Carrying a lower bound's operators from one molecule to another: two N–H σ bonds and one lone pair of hydroxylamine with its N–H3 and N–H4 bonds stretched to 1.20 Å

Hydroxylamine (H₃NO, SMILES NO), with its N–H3 and N–H4 bonds stretched from 1.02 to 1.20 Å. We keep 6 electrons in 6 localized RHF/cc-pVDZ orbitals, and freeze the other 12. Filled in the mean field: 1 = σ(N–H3), 2 = σ(N–H4), 3 = sp(N). Empty: 4 = σ*(N–H3), 5 = σ*(N–H4), 6 = outer sp(N). Outer orbitals lie beyond the valence shells.

Let a_p and b_p remove an up and a down electron from orbital p, and E_pq = a_p†a_q + b_p†b_q. Then H = Σ h_pq E_pq + ½ Σ (pq|rs) (E_pq E_rs − δ_qr E_ps) is defined by these rounded integrals, with h_pq = h_qp and (pq|rs) = (qp|rs) = (rs|pq). Any others are set to zero. That can drop small repulsion integrals. With that and the rounding, this H is only a model of the active space. Energies are in millihartree.
h11 = −3269, h22 = −3269, h33 = −3293, h44 = −2456, h55 = −2456, h66 = −1866, h12 = −198, h13 = −190, h14 = −543, h15 = −14, h16 = −74, h23 = −190, h24 = −14, h25 = −543, h26 = −74, h34 = −12, h35 = −12, h36 = 589, h45 = 31, h46 = −56, h56 = −56
(11|11) = 707, (11|22) = 450, (11|33) = 501, (11|44) = 633, (11|55) = 425, (11|66) = 448, (22|22) = 707, (22|33) = 501, (22|44) = 425, (22|55) = 633, (22|66) = 448, (33|33) = 779, (33|44) = 486, (33|55) = 486, (33|66) = 637, (44|44) = 626, (44|55) = 404, (44|66) = 436, (55|55) = 626, (55|66) = 436, (66|66) = 565
(12|12) = 23, (13|13) = 31, (14|14) = 172, (15|15) = 20, (16|16) = 14, (23|23) = 31, (24|24) = 20, (25|25) = 172, (26|26) = 14, (34|34) = 34, (35|35) = 34, (36|36) = 145, (45|45) = 18, (46|46) = 18, (56|56) = 18
(11|12) = 29, (11|13) = 30, (11|14) = 53, (11|16) = 19, (11|23) = −13, (11|24) = 30, (11|25) = 118, (11|26) = 13, (11|34) = 38, (11|35) = −25, (11|36) = −99, (11|46) = 16, (11|56) = 21, (22|12) = 29, (22|13) = −13, (22|14) = 118, (22|15) = 30, (22|16) = 13, (22|23) = 30, (22|25) = 53, (22|26) = 19, (22|34) = −25, (22|35) = 38, (22|36) = −99, (22|46) = 21, (22|56) = 16, (33|13) = 29, (33|14) = 149, (33|15) = −22, (33|23) = 29, (33|24) = −22, (33|25) = 149, (33|36) = −197, (33|45) = −39, (44|12) = 16, (44|13) = 18, (44|14) = 15, (44|16) = 14, (44|24) = 22, (44|25) = 114, (44|26) = 12, (44|34) = 29, (44|35) = −16, (44|36) = −104, (44|46) = 19, (44|56) = 17, (55|12) = 16, (55|14) = 114, (55|15) = 22, (55|16) = 12, (55|23) = 18, (55|25) = 15, (55|26) = 14, (55|34) = −16, (55|35) = 29, (55|36) = −104, (55|46) = 17, (55|56) = 19, (66|13) = 18, (66|14) = 115, (66|15) = −13, (66|23) = 18, (66|24) = −13, (66|25) = 115, (66|36) = −142, (66|45) = −26
(12|14) = 15, (12|15) = 17, (12|24) = 17, (12|25) = 15, (12|45) = 15, (13|14) = 15, (13|34) = 26, (13|35) = −14, (13|46) = −15, (14|25) = 60, (14|26) = 14, (14|36) = −73, (14|56) = 12, (15|24) = 13, (15|45) = 16, (16|25) = 14, (23|25) = 15, (23|34) = −14, (23|35) = 26, (23|56) = −15, (24|45) = 16, (25|36) = −73, (25|46) = 12, (34|35) = −16, (34|46) = −12, (35|56) = −12, (36|45) = 17

E₀ is the lowest energy of this finite-basis H for 6 electrons with total spin 0. ⟨H⟩ is linear in the moments γ_pq = ⟨E_pq⟩ and Γ(pq|rs) = ⟨E_pq E_rs⟩ − δ_qr γ_ps, the spin-free one- and two-electron reduced density matrices (RDMs). As H is real, we can take the state to be real, with γ_pq = γ_qp and Γ(pq|rs) = Γ(rs|pq) = Γ(qp|sr). Minimizing ⟨H⟩ over all values of the moments that meet a chosen set of necessary conditions is a semidefinite program, and gives a lower bound (the variational 2-RDM method, or bootstrap).

Our operators are the excitations E_pq, the triplet excitations M_pq = √6 b_p†a_q, the singlet pairs S_pq = b_q a_p + b_p a_q, the triplet pairs T_pq = √6 a_q a_p, the hole pairs S† and T†, and c_p = √2 a_p and c†. The square roots only clear fractions. Averaging a state over all directions of its spin leaves γ and Γ unchanged, so we always do so, for trial states too. Then γ and Γ determine the averages of our operators' products. Normal ordering gives
⟨E_pq†E_rs⟩ = δ_pr γ_qs + Γ(qp|rs)
⟨M_pq†M_rs⟩ = 3δ_pr γ_qs − Γ(qp|rs) − 2Γ(qs|rp)
⟨S_pq†S_rs⟩ = Γ(pr|qs) + Γ(ps|qr)
⟨T_pq†T_rs⟩ = Γ(pr|qs) − Γ(ps|qr)
For holes, add 2δ_pq w_rs + 2δ_rs w_pq − δ_ps w_rq − δ_rq w_ps to each Γ(pq|rs), where w = δ − γ.

The N-representability conditions that we impose are:
- Sum rules, two for the number of electrons and one for the total spin: Σ γ_pp = 6, Σ_r Γ(pq|rr) = 5γ_pq and Σ_r Γ(pr|rq) = −γ_pq.
- Box bounds: 0 ≤ γ_pp ≤ 2, 0 ≤ Γ(pp|qq) ≤ 4, and any other γ is within ±1 and Γ within ±2.
- ⟨A†A⟩ ≥ 0 for each single operator A above.
- The square O†O has ⟨O†O⟩ ≥ 0 for every real combination O of the operators in a chosen basis, so that their moment matrix ⟨A†B⟩ is positive semidefinite. It has a block for each type of operator, and the constant 1 counts as type E. Complete blocks give the P (S, T), Q (S†, T†) and G (E, M) conditions.

This H is small enough to diagonalize, so we do that first. To make a trial state, we take the main kets of the exact lowest state, and optimize and round their amplitudes. This trial state, which we don't normalize, gives an upper bound. In its kets, pq creates the singlet pair a_p†b_q† + a_q†b_p†, and pp creates a_p†b_p†.
ψ = 500|11 22 33⟩ − 59|11 33 55⟩ − 59|22 33 44⟩ − 28|11 22 66⟩ + 14|11 25 36⟩ + 14|14 22 36⟩ − 11|11 22 44⟩ − 11|11 22 55⟩ + 10|11 26 33⟩ + 10|16 22 33⟩ + 8|33 44 55⟩ − 7|11 23 55⟩ + 7|12 33 45⟩ − 7|13 22 44⟩ − 7|14 25 33⟩ + 6|11 22 45⟩ − 5|11 33 44⟩ − 5|12 33 44⟩ − 5|12 33 55⟩ − 5|22 33 55⟩ + 4|11 55 66⟩ − 4|14 26 33⟩ − 4|16 25 33⟩ + 4|22 44 66⟩ − 3|11 25 33⟩ − 3|14 22 33⟩ − 2|14 36 55⟩ − 2|25 36 44⟩ + |14 25 66⟩
Its energy is U ≈ −11906.198, and its correlation energy, counted from its first ket, is 75. The orbitals hold 1.97, 1.97, 1.98, 0.04, 0.04 and 0.01 electrons, each rounded separately. By the gap we mean U minus the lower bound, and by a gain or loss a rise or fall of the lower bound. We also solve with complete blocks beforehand, and use that bound and E₀ to judge our progress and decide when to stop.

We start from 36 operators, and add 15 by a quick search that, after each solve, takes the candidate with the highest estimated gain per operator. That gives this basis:
Complete blocks: S, T
Block E: E11, E12, E14, E22, E24, E25, E32, E33, E34, E35, E52, E63
Block M: M12, M22, M32
The bound is then −12226.

At each step we look for single operators or small groups that would rule out the current minimizer, and shortlist them, mainly by cheap estimates that use ψ. We try each candidate by solving again, and keep the one that raises the bound most per operator. Those that we show or work through are picked afterwards: the winner, and a sample that favours large gains and violations. Choices are made before rounding, and ties or very near ties are broken arbitrarily. Gains, losses and computed bounds follow from the rounded gaps, so a very small gain or loss shows as zero. Moments, matrix entries, weights and other diagnostics are each rounded from unrounded values, so they can disagree in the last digits, or show as zero when small. Numbers are computed in floating point unless they are called proved. Proved bounds are rounded outwards, and the windows between them come from the printed numbers, as do percentages. By the minimizer we mean the optimal moments, taken near their analytic centre if they aren't unique.

In tables, O combines the new operators, and perhaps some already in the basis, so that its square has a negative average at the minimizer.

Steps 1 to 8, showing only what we keep:
step | gap | add | O | ⟨O†O⟩ | in ψ | gain
1 | 320 | E36 | E36 − 0.8 E14 − 0.3 E52 + 0.3 E63 | −0.52 | 0.21 | 56
2 | 264.1 | E41 | E12 + 0.8 E14 + 0.8 E25 + 0.6 E41 | −0.57 | 0.52 | 47.1
3 | 217.0 | E15 | E15 + 0.6 E22 − 0.6 E33 | −1.3 | 0.03 | 45.0
4 | 172.0 | E44 | E32 − 0.8 E44 + 0.6 E22 − 0.5 E11 | −0.46 | 0.067 | 24.3
5 | 147.7 | E23 | E23 + E32 | −1.5 | 0.06 | 15.4
6 | 132.3 | E13, E31 | E13 + E31 | −2.2 | 0.06 | 36.7
7 | 95.6 | E21 | E12 + E21 | −3.6 | 0.08 | 33.0
8 | 62.6 | E55 | E13 + E31 − E55 | −0.41 | 0.12 | 12.6

The dual solution is a certificate: it writes ⟨H⟩ as the bound plus nonnegative terms, such as weighted squares. A term's slack is its value in ψ, so the slacks add up to the gap and show where the bound, or ψ, falls short. In a tight certificate, an operator's square can therefore have a large weight only if the operator nearly annihilates ψ. A certificate's split into squares isn't unique, so squares that we quote in different places can come from different splits. If a square averages to −v at the minimizer, forcing it up to zero should raise the bound by about kv²/2, where k is its stiffness. A new operator often gains more than that, since it allows other squares too. One extra solve gives the stiffness of every square: 1/k = gᵀ(∇²Φ)⁻¹g, where g is the gradient of that average with respect to the independent moments, and Φ = −μ Σ log det is the interior-point solver's barrier, summed over the blocks and scalar inequalities, at the central path's point with μ = gap/200.

Step 9. The gap is 50.0. We try 30 candidates, and show 10.
Slack in each block or other part of the certificate, leaving out any that rounds to zero: single operators 2, E 15, S 21, T 12.
Terms with most slack, taking at most one from each block: the square of S44 + S55 + 0.92 S66 − 0.79 S45 + … with weight 30 has 9; the square of T56 − T46 − 0.53 T16 + 0.53 T26 + … with weight 42 has 6; the square of E36 − 0.73 E25 − 0.73 E14 − 0.31 E33 + … with weight 207 has 4.2.
The off-diagonal moments that lower the minimizer's energy most, relative to ψ, are Γ(25|25) = −0.33 (−0.23 in ψ; coefficient 172 in ⟨H⟩, counting every term with this moment), Γ(14|14) = −0.33 (−0.23 in ψ; coefficient 172 in ⟨H⟩), Γ(36|36) = −0.23 (−0.11 in ψ; coefficient 145 in ⟨H⟩) and Γ(16|25) = −0.27 (−0.03 in ψ; coefficient 28 in ⟨H⟩).
add | lowest eigenvector of the enlarged matrix | eigenvalue −v | eigenvector's square in ψ | k | kv²/2 | gain
E26 | 0.7 E26 − 0.4 E33 + 0.3 E22 − 0.3 E21 + … | −0.19 | 0.028 | 180 | 3.2 | 5.6
E16 | 0.7 E16 − 0.4 E33 + 0.3 E11 − 0.3 E12 + … | −0.19 | 0.028 | 180 | 3.2 | 5.6
E45 | 0.6 E45 − 0.5 E33 + 0.4 E12 + 0.3 E22 + … | −0.046 | 0.016 | 800 | 0.8 | 2.8
E51 | 0.8 E24 + 0.4 E15 − 0.2 E36 + 0.09 E51 + … | −0.015 | 0.021 | 1900 | 0.2 | 0.6
E54 | 0.6 E54 − 0.5 E33 + 0.4 E21 + 0.3 E11 + … | −0.046 | 0.016 | 800 | 0.8 | 2.7
M16 | 0.7 M22 + 0.7 M16 − 0.2 M32 + 0.2 M12 | −0.082 | 0.020 | 33 | 0.1 | 0.2
M26 | 0.7 M26 − 0.6 M22 − 0.4 M32 − 0.1 M12 | −0.25 | 0.015 | 25 | 0.8 | 0.9
M36 | 0.7 M32 + 0.7 M36 + 0.07 M12 + … | −0.20 | 0.029 | 34 | 0.7 | 0.7
S33†, S66† | S33† + 0.1 S66† | −0.053 | 0.019 | 1100 | 1.5 | 1.1
T13†, T23†, T36† | 0.7 T36† + 0.5 T23† + 0.5 T13† | −0.10 | 0.007 | 150 | 0.8 | 0.8
We keep E26, which moves an electron from outer sp(N) to σ(N–H4). Since E26 takes an electron from the nearly empty outer sp(N), it nearly annihilates ψ, and its square averages to only 0.0039 there. The new certificate has E26 in the square of E26 + 0.72 E14 + 0.41 E25 + 0.2 E41 + …, with weight 46, and its cross terms with E26 supply 18 of the coefficient 28 of Γ(14|26) in ⟨H⟩.

Step 10. The gap is 44.4. We try 30 candidates, and show 10.
(a) The minimizer has Γ(15|26) = 0.19 (0.02 in ψ; coefficient 0 in ⟨H⟩) and Γ(14|51) = 0.015 (0.002 in ψ; coefficient 0 in ⟨H⟩). For A = E15, B = E14, C = E41 and D = E62,
⟨A†A⟩ = γ55 + Γ(15|51) = 0.021
⟨A†B⟩ = γ45 + Γ(14|51) = 0.0071, ⟨B†B⟩ = γ44 + Γ(14|41) = 0.070
⟨A†C⟩ = Γ(14|15) = −0.006, ⟨B†C⟩ = Γ(14|14) = −0.329, ⟨C†C⟩ = γ11 + Γ(14|41) = 1.94
⟨A†D⟩ = Γ(15|26) = 0.185, ⟨B†D⟩ = Γ(14|26) = −0.116, ⟨C†D⟩ = Γ(14|62) = 0.01, ⟨D†D⟩ = γ22 + Γ(26|62) = 1.92
So O = A − 0.9B − 0.14C − 0.1D has ⟨O†O⟩ = −0.017, against 0.025 in ψ.
Adding E62 would give the enlarged matrix the lowest eigenvalue −0.025, whose eigenvector's square has stiffness 2100, which suggests a gain of 0.7. It gains 1.6.
(b) The minimizer has Γ(13|16) = −0.12 (0.00 in ψ; coefficient 0 in ⟨H⟩), γ11 = 1.94, γ66 = 0.03, Γ(13|31) = −1.89 and Γ(16|61) = −0.03. For O = E16 + 0.8 E31,
⟨O†O⟩ = [γ66 + Γ(16|61)] + 0.64[γ11 + Γ(13|31)] + 1.6Γ(13|16) = 0.000 + 0.032 − 0.192 = −0.160, against 0.013 in ψ.
Adding E16 would give eigenvalue −0.21 and stiffness 130, so we expect 2.9. It gains 6.3.
(c) The minimizer has Γ(33|33) = 1.904 (1.98 in ψ), Γ(36|36) = −0.23 (−0.11 in ψ; coefficient 145 in ⟨H⟩), γ33 = 1.952 and Γ(66|66) = 0.03. For O = S33† + 0.1 S66†,
⟨O†O⟩ = [4 − 4γ33 + 2Γ(33|33)] + 0.01[4 − 4γ66 + 2Γ(66|66)] + 0.4Γ(36|36) = 0.000 + 0.039 − 0.092 = −0.053, against 0.012 in ψ.
Adding S33† and S66† would give eigenvalue −0.051 and stiffness 890, so we expect 1.2. They gain 0.9.
Gains from other candidates: E56 → 1.8; E65 → 1.0; M13 → 0.1; M16 and M31 → 0.9; M16, M31 and M36 → 1.5; M21 → 0.1; S33† and S45† → 0.7.
We keep E16, which moves an electron from outer sp(N) to σ(N–H3). Since E16 takes an electron from the nearly empty outer sp(N), it nearly annihilates ψ, and its square averages to only 0.0039 there. The new certificate has E16 in the square of E16 + 0.44 E25 + 0.2 E24 + 0.14 E52 + …, with weight 85, and its cross terms with E16 supply 23 of the coefficient 28 of Γ(16|25) in ⟨H⟩.

Steps 11 to 24, showing only what we keep:
step | gap | add | O | ⟨O†O⟩ | in ψ | gain
11 | 38.1 | E45 | E45 + 0.8 E12 + 0.7 E22 − 0.7 E33 | −0.077 | 0.055 | 3.0
12 | 35.1 | E43 | E35 − 0.5 E16 + 0.3 E23 − 0.1 E43 | −0.015 | 0.018 | 2.2
13 | 32.9 | E62 | E14 − 0.8 E15 − 0.4 E25 + 0.1 E41 + 0.1 E62 | −0.018 | 0.016 | 1.9
14 | 31.0 | E56 | E56 − 0.6 E23 − 0.5 E13 | −0.022 | 0.017 | 1.8
15 | 29.16 | E46 | E46 − 0.6 E13 + 0.6 E25 − 0.4 E23 + 0.1 E52 | −0.023 | 0.021 | 1.58
16 | 27.58 | E53 | E34 − 0.8 E35 − 0.7 E26 + 0.1 E43 − 0.1 E53 | −0.015 | 0.020 | 1.60
17 | 25.98 | E42 | E15 + 0.3 E21 + 0.1 E42 | −0.013 | 0.024 | 1.38
18 | 24.60 | 1 | E15 + E22 + 0.7 E55 − 0.3 E33 + 0.06 E42 − 1.4 | −0.0057 | 0.019 | 1.25
19 | 23.35 | E61 | E25 + 0.5 E16 + 0.17 E52 + 0.05 E61 − 0.05 E63 + 0.04 E41 | −0.0031 | 0.0084 | 1.09
20 | 22.26 | M55 | M55 + 0.5 M22 | −0.018 | 0.0086 | 0.87
21 | 21.39 | E54 | E54 − 0.8 E45 + 0.5 E21 + 0.5 E31 + 0.4 E36 | −0.028 | 0.043 | 0.80
22 | 20.59 | E51 | E24 + 0.7 E15 + 0.1 E42 + 0.1 E51 | −0.0088 | 0.034 | 0.89
23 | 19.70 | M14, M25, M41, M52 | M14 + 0.9 M25 − 0.2 M41 − 0.2 M52 | −0.22 | 0.070 | 2.48
24 | 17.22 | E64 | E46 − 0.5 E56 − 0.4 E13 − 0.4 E64 − 0.02 E41 | −0.0042 | 0.014 | 0.42

With 28 operators added, the gap is 16.80. We stop here to keep the program small. The gap misses our target of 16.04 by a factor of about 1.05, so we loosen our target for the next molecule by that factor. We try removing each operator in turn, and drop 17 that add little. We keep these, with a gap of 17.82:
Complete blocks: S
Block E: all but E65 and E66
Block M: M14, M22, M25, M41, M52, M55

The sum-of-squares certificate for the conditions that we chose, rounded to rational numbers and verified in exact arithmetic, proves E₀ ≥ −11924.02. These are some of its main squares:
weight | operator | slack
382 | E36 − 0.3 E14 − 0.28 E25 − 0.56 + … | 1.1
276 | E25 + 0.15 E26 + 0.14 E52 + 0.13 E35 + … | 0.7
248 | E14 − 0.2 E44 − 0.17 E11 + 0.17 + … | 0.8
212 | E22 + 0.78 E55 + 0.28 E44 − 2.29 + … | 1.3
To see why E25 and E52 go together, note that E25|11 33 55⟩ = E52|11 22 33⟩. These kets have amplitudes −59 and 500 in ψ, so they cancel in E25 + 0.12 E52. Its square averages to 0.011 in ψ, against 0.038 for E25 alone.
The sum E11 + E44 counts the electrons in σ(N–H3) and σ*(N–H3) together, and that number fluctuates much less than its parts: its variance is 0.0047 in ψ, against 0.064 for E44 alone.
The sum E22 + E55 counts the electrons in σ(N–H4) and σ*(N–H4) together, and that number fluctuates much less than its parts: its variance is 0.0047 in ψ, against 0.061 for E22 alone.

With the trial state, we have proved −11924.02 ≤ E₀ ≤ −11906.19, a window of 17.83, or 24% of ψ's correlation energy. Our earlier diagonalization gave E₀ ≈ −11906.91, so the lower bound is off by 17.11 and the upper by 0.72.

The next molecule: The molecule C₂H₇NS (SMILES NCCS, with its heavy atoms numbered from the left). Bond lengths in Å: N–C2 1.45; C2–H8 1.10. We keep 6 electrons in 6 localized RHF/6-31G* orbitals, and freeze the other 36. Filled in the mean field: 1 = σ(C2–H8), 2 = sp(N), 3 = σ(N–C2). Empty: 4 = σ*(C2–H8), 5 = outer sp(N), 6 = σ*(N–C2). Outer orbitals lie beyond the valence shells. We choose molecules whose active orbitals, when localized, have the same pattern of σ and π bonds, if any. We number each one's orbitals to match the last as well as we can, by their integrals and mean-field density, and carry each operator over by those numbers. H now has these integrals:
h11 = −2637, h22 = −2696, h33 = −3355, h44 = −1800, h55 = −1420, h66 = −2345, h12 = 92, h13 = −118, h14 = −253, h15 = −13, h16 = 101, h23 = −123, h24 = −26, h25 = 438, h26 = −87, h34 = −15, h35 = −21, h36 = −129, h45 = 29, h46 = 57, h56 = −33
(11|11) = 694, (11|22) = 252, (11|33) = 391, (11|44) = 634, (11|55) = 247, (11|66) = 424, (22|22) = 706, (22|33) = 522, (22|44) = 265, (22|55) = 605, (22|66) = 495, (33|33) = 756, (33|44) = 407, (33|55) = 469, (33|66) = 671, (44|44) = 631, (44|55) = 257, (44|66) = 442, (55|55) = 553, (55|66) = 452, (66|66) = 657
(13|13) = 12, (14|14) = 156, (16|16) = 22, (23|23) = 37, (25|25) = 139, (26|26) = 28, (34|34) = 15, (35|35) = 14, (36|36) = 166, (46|46) = 25, (56|56) = 19
(11|13) = 13, (11|15) = 18, (11|23) = −17, (11|24) = −29, (11|25) = −15, (11|26) = 22, (11|34) = 25, (11|36) = −89, (11|45) = 28, (11|46) = −12, (11|56) = 20, (22|14) = 39, (22|16) = −21, (22|23) = 38, (22|24) = 47, (22|25) = −177, (22|36) = 134, (22|45) = −38, (22|56) = −12, (33|12) = −21, (33|13) = 16, (33|14) = 92, (33|16) = −34, (33|23) = 15, (33|25) = −121, (33|26) = 28, (33|35) = 18, (33|36) = 49, (33|45) = −16, (33|46) = −11, (33|56) = 12, (44|15) = 16, (44|23) = −11, (44|24) = −28, (44|25) = −21, (44|26) = 22, (44|34) = 17, (44|36) = −94, (44|45) = 27, (44|56) = 16, (55|14) = 36, (55|16) = −17, (55|23) = 28, (55|24) = 38, (55|25) = −143, (55|36) = 114, (55|45) = −32, (66|12) = −15, (66|13) = 11, (66|14) = 107, (66|16) = −23, (66|25) = −119, (66|26) = 22, (66|35) = 12, (66|36) = 15, (66|56) = 14
(12|14) = −12, (13|14) = 10, (13|16) = −15, (13|34) = 11, (13|46) = −14, (14|15) = 12, (14|36) = −38, (16|34) = −12, (16|46) = 20, (23|25) = −18, (23|26) = 25, (23|35) = −12, (23|36) = 13, (23|46) = 10, (23|56) = −20, (24|25) = −21, (24|36) = 24, (25|36) = −72, (25|45) = 21, (26|35) = −12, (26|56) = −15, (34|46) = −17, (35|56) = 14, (36|45) = −22

As before, we first diagonalize H, solve with complete blocks, and make a trial state:
ψ = 500|11 22 33⟩ − 45|22 33 44⟩ − 41|11 22 66⟩ − 30|11 33 55⟩ + 15|11 24 33⟩ − 13|11 22 34⟩ + 10|11 25 36⟩ − 8|11 33 66⟩ − 5|11 22 35⟩ − 5|13 22 46⟩ − 4|11 23 56⟩ − 4|11 24 36⟩ + 4|11 33 45⟩ + 4|14 22 36⟩ + 4|16 22 33⟩ − 4|22 33 66⟩ + 4|22 44 66⟩ − 3|11 23 66⟩ + 3|11 55 66⟩ + 3|14 22 33⟩ − 3|22 33 45⟩ + 3|33 44 55⟩ − 2|11 22 44⟩ − 2|11 22 55⟩ − 2|11 24 66⟩ − 2|13 22 66⟩ − |25 36 44⟩
Its energy is U ≈ −10707.842, and its correlation energy, counted from its first ket, is 50. The orbitals hold 1.98, 1.99, 1.98, 0.02, 0.01 and 0.02 electrons.

With the same 62 operators, the bound is −10722.81 and the gap is 14.97. This is what removing some of them would lose, for the last H and for this one:
operator | loss before | loss now
E11 | 13.8 | 27.4
E16 | 4.30 | 5.18
E34 | 30.1 | 2.58
E54 | 1.30 | 0.23
E56 | 4.79 | 1.87
M14 | 2.11 | 1.45
M22 | 0.35 | 0.08
S14 | 1.04 | 0.65
S33 | 14.2 | 8.98
S35 | 2.04 | 0.72

Step 1. The gap is 14.97. We try 30 candidates, and show 7.
Slack by part: single operators 2.3, E 7.5, M 0.5, S 4.7.
(a) The minimizer has Γ(23|65) = 0.018 (0.010 in ψ; coefficient −40 in ⟨H⟩) and Γ(56|56) = 0.013 (0.003 in ψ; coefficient 19 in ⟨H⟩). For A = E65, B = E32 and C = E56,
⟨A†A⟩ = γ55 + Γ(56|65) = 0.009
⟨A†B⟩ = Γ(23|65) = 0.0175, ⟨B†B⟩ = γ22 + Γ(23|32) = 0.021
⟨A†C⟩ = Γ(56|56) = 0.013, ⟨B†C⟩ = Γ(23|56) = 0.004, ⟨C†C⟩ = γ66 + Γ(56|65) = 0.022
So O = A − 0.6B − 0.4C has ⟨O†O⟩ = −0.0094, against 0.0061 in ψ.
Adding E65 would give eigenvalue −0.011 and stiffness 4800, so we expect 0.29. It gains 1.04.
(b) The minimizer has Γ(16|34) = 0.07 (0.00 in ψ; coefficient −24 in ⟨H⟩) and Γ(36|36) = −0.21 (−0.16 in ψ; coefficient 166 in ⟨H⟩). For A = M36, B = M14, C = M41 and D = M63,
⟨A†A⟩ = 3γ66 − 2Γ(33|66) − Γ(36|63) = 0.036
⟨A†B⟩ = −2Γ(13|64) − Γ(14|63) = 0.001, ⟨B†B⟩ = 3γ44 − 2Γ(11|44) − Γ(14|41) = 0.06
⟨A†C⟩ = −Γ(14|36) − 2Γ(16|34) = −0.20, ⟨B†C⟩ = −3Γ(14|14) = 0.61, ⟨C†C⟩ = 3γ11 − 2Γ(11|44) − Γ(14|41) = 5.92
⟨A†D⟩ = −3Γ(36|36) = 0.64, ⟨B†D⟩ = −Γ(14|36) − 2Γ(16|34) = −0.20, ⟨C†D⟩ = −2Γ(13|64) − Γ(14|63) = 0.00, ⟨D†D⟩ = 3γ33 − 2Γ(33|66) − Γ(36|63) = 5.89
So O = A − 0.7B + 0.1C − 0.1D has ⟨O†O⟩ = −0.10, against 0.006 in ψ.
Adding M36 and M63 would give eigenvalue −0.073 and stiffness 950, so we expect 2.5. They gain 3.87, and separately they gain 0.70 and 1.00.
Gains from other candidates: M11 → 0.36; M26 → 0.06; M54 → 0.21; M63 → 1.00; S33† and S66† → 1.37.
We keep M36 and M63. Note that M36|11 22 66⟩ = −M63|11 22 33⟩. These kets have amplitudes −41 and 500 in ψ, so they cancel in M36 − 0.082 M63. Its square averages to 0.0014 in ψ, against 0.041 for M36 alone. The new certificate has M63 in the square of M36 − 0.49 M14 − 0.42 M25 − 0.1 M63 + …, with weight 70, and its cross terms with M63 supply 44 of the coefficient 166 of Γ(36|36) in ⟨H⟩.

Step 2. The gap is 11.10. We try 30 candidates, and show 10.
Slack by part: single operators 1.5, E 6.6, M 0.4, S 2.6.
Terms with most slack: the square of E11 + 0.85 E44 + 0.7 E25 − 0.77 + … with weight 101 has 1.4; the square of S66 + 0.36 S55 − 0.13 S25 + 0.11 S33 + … with weight 76 has 1.1.
(a) The minimizer has Γ(56|56) = 0.015 (0.003 in ψ; coefficient 19 in ⟨H⟩), Γ(56|65) = −0.007 (0.000 in ψ; coefficient 19 in ⟨H⟩), Γ(23|65) = 0.016 (0.010 in ψ; coefficient −40 in ⟨H⟩), γ22 = 1.982, γ55 = 0.013, γ66 = 0.027, Γ(23|32) = −1.960 and Γ(23|56) = 0.001. For O = E65 − 0.5 E32 − 0.5 E56,
⟨O†O⟩ = [γ55 + Γ(56|65)] + 0.25[γ22 + Γ(23|32)] + 0.25[γ66 + Γ(56|65)] − Γ(23|65) − Γ(56|56) + 0.5Γ(23|56) = 0.0060 + 0.0055 + 0.0050 − 0.0160 − 0.0150 + 0.0005 = −0.0140, against 0.0072 in ψ.
Adding E65 would give eigenvalue −0.015 and stiffness 5600, so we expect 0.63. It gains 1.57.
(b) The minimizer has Γ(22|22) = 1.970 (1.983 in ψ) and Γ(26|26) = −0.12 (−0.03 in ψ; coefficient 28 in ⟨H⟩). For A = S22†, B = S55† and C = S66†,
⟨A†A⟩ = 4 − 4γ22 + 2Γ(22|22) = 0.014
⟨A†B⟩ = 2Γ(25|25) = −0.26, ⟨B†B⟩ = 4 − 4γ55 + 2Γ(55|55) = 3.97
⟨A†C⟩ = 2Γ(26|26) = −0.24, ⟨B†C⟩ = 2Γ(56|56) = 0.03, ⟨C†C⟩ = 4 − 4γ66 + 2Γ(66|66) = 3.95
So O = A + 0.07B + 0.06C has ⟨O†O⟩ = −0.017, against 0.0088 in ψ.
Adding S22†, S55† and S66† would give eigenvalue −0.018 and stiffness 4100, so we expect 0.66. They gain 0.88.
(c) The minimizer has γ66 = 0.027 (0.018 in ψ). For A = T36† and B = T46†,
⟨A†A⟩ = 6 − 3γ33 − 3γ66 + Γ(33|66) − Γ(36|63) = 0
⟨A†B⟩ = −3γ34 + Γ(34|66) − Γ(36|64) = 0.21, ⟨B†B⟩ = 6 − 3γ44 − 3γ66 + Γ(44|66) − Γ(46|64) = 5.87
So O = A − 0.03B has ⟨O†O⟩ = −0.0073, against 0.0019 in ψ.
Adding T36† and T46† would give eigenvalue −0.0072 and stiffness 20000, so we expect 0.52. They gain 0.57.
Gains from other candidates: M15 → 0.24; M16 → 0.12; M21 → 0.03; M26 → 0.25; M31 → 0.09; M51 → 0.33; S33† and S66† → 0.38.
We keep E65, which moves an electron from outer sp(N) to σ*(N–C2).

Step 3. The gap is 9.53. We try 30 candidates, and show 10.
(a) The minimizer has Γ(66|66) = 0.025 (0.014 in ψ) and Γ(16|61) = −0.022 (−0.017 in ψ; coefficient 22 in ⟨H⟩). For A = M11 and B = M66,
⟨A†A⟩ = 3γ11 − 3Γ(11|11) = 0
⟨A†B⟩ = −Γ(11|66) − 2Γ(16|61) = 0.014, ⟨B†B⟩ = 3γ66 − 3Γ(66|66) = 0
So O = A − B has ⟨O†O⟩ = −0.028, against 0.014 in ψ.
Adding M11 and M66 would give eigenvalue −0.017 and stiffness 2500, so we expect 0.36. They gain 0.47, and separately they gain 0.04 and 0.16.
(b) The minimizer has γ66 = 0.025 (0.018 in ψ). For A = T36†, B = T46† and C = T56†,
⟨A†A⟩ = 6 − 3γ33 − 3γ66 + Γ(33|66) − Γ(36|63) = 0
⟨A†B⟩ = −3γ34 + Γ(34|66) − Γ(36|64) = 0.20, ⟨B†B⟩ = 6 − 3γ44 − 3γ66 + Γ(44|66) − Γ(46|64) = 5.88
⟨A†C⟩ = −3γ35 + Γ(35|66) − Γ(36|65) = 0.10, ⟨B†C⟩ = −3γ45 + Γ(45|66) − Γ(46|65) = −0.01, ⟨C†C⟩ = 6 − 3γ55 − 3γ66 + Γ(55|66) − Γ(56|65) = 5.89
So O = A − 0.03B − 0.02C has ⟨O†O⟩ = −0.0084, against 0.0020 in ψ.
Adding T36†, T46† and T56† would give eigenvalue −0.0083 and stiffness 18000, so we expect 0.62. They gain 0.58.
(c) The minimizer has Γ(66|66) = 0.025 (0.014 in ψ) and Γ(46|64) = −0.010 (0.000 in ψ; coefficient 25 in ⟨H⟩). For A = M11, B = M66 and C = M44,
⟨A†A⟩ = 3γ11 − 3Γ(11|11) = 0
⟨A†B⟩ = −Γ(11|66) − 2Γ(16|61) = 0.014, ⟨B†B⟩ = 3γ66 − 3Γ(66|66) = 0
⟨A†C⟩ = −Γ(11|44) − 2Γ(14|41) = −0.005, ⟨B†C⟩ = −Γ(44|66) − 2Γ(46|64) = 0.006, ⟨C†C⟩ = 3γ44 − 3Γ(44|44) = 0
So O = A − B + 0.7C has ⟨O†O⟩ = −0.043, against 0.021 in ψ.
Adding M11, M44 and M66 would give eigenvalue −0.019 and stiffness 3100, so we expect 0.56. They gain 1.16, and separately they gain 0.04, 0.04 and 0.16.
Gains from other candidates: M16 → 0.13; M26 → 0.11; M31 → 0.05; M51 → 0.38; M53 → 0.04; M54 → 0.12; T36† and T46† → 0.43.
We keep M11, M44 and M66.

With 6 operators added, the gap is 8.37. We stop here, because the gap meets our loosened target of 9.43, and it meets the original one of 9.01 too. Complete blocks would leave 3.02. We try removing each operator in turn, and drop M55, S15, S16, S25, S35 and S45, which add little. The gap is then 9.03.

The sum-of-squares certificate for the conditions that we chose, rounded to rational numbers and verified in exact arithmetic, proves E₀ ≥ −10716.87. These are some of its main squares:
weight | operator | slack
484 | E25 − 0.22 E36 + 0.18 E11 + 0.18 E44 + … | 0.7
412 | E36 − 0.22 E44 − 0.22 E11 + 0.17 E22 + … | 0.4
391 | E11 + 0.93 E44 + 0.2 E22 − 2.19 + … | 0.7
358 | E14 + 0.09 E41 − 0.09 E55 + 0.16 + … | 0.5
The sum E11 + E44 counts the electrons in σ(C2–H8) and σ*(C2–H8) together, and that number fluctuates much less than its parts: its variance is 0.0040 in ψ, against 0.033 for E11 alone.

With the trial state, we have proved −10716.87 ≤ E₀ ≤ −10707.84, a window of 9.03, or 18% of ψ's correlation energy. Our earlier diagonalization gave E₀ ≈ −10708.22, so the lower bound is off by 8.65 and the upper by 0.38.

Here is a summary, with the gap that each H has if we give it the final basis, or complete blocks:
molecule | gap at first | added | dropped | kept | gap then | with the final basis | with complete blocks
1 | 320 | 28 | 17 | 62 | 17.82 | 19.02 | 5.56
2 | 14.97 | 6 | 6 | 62 | 9.03 | 9.03 | 3.02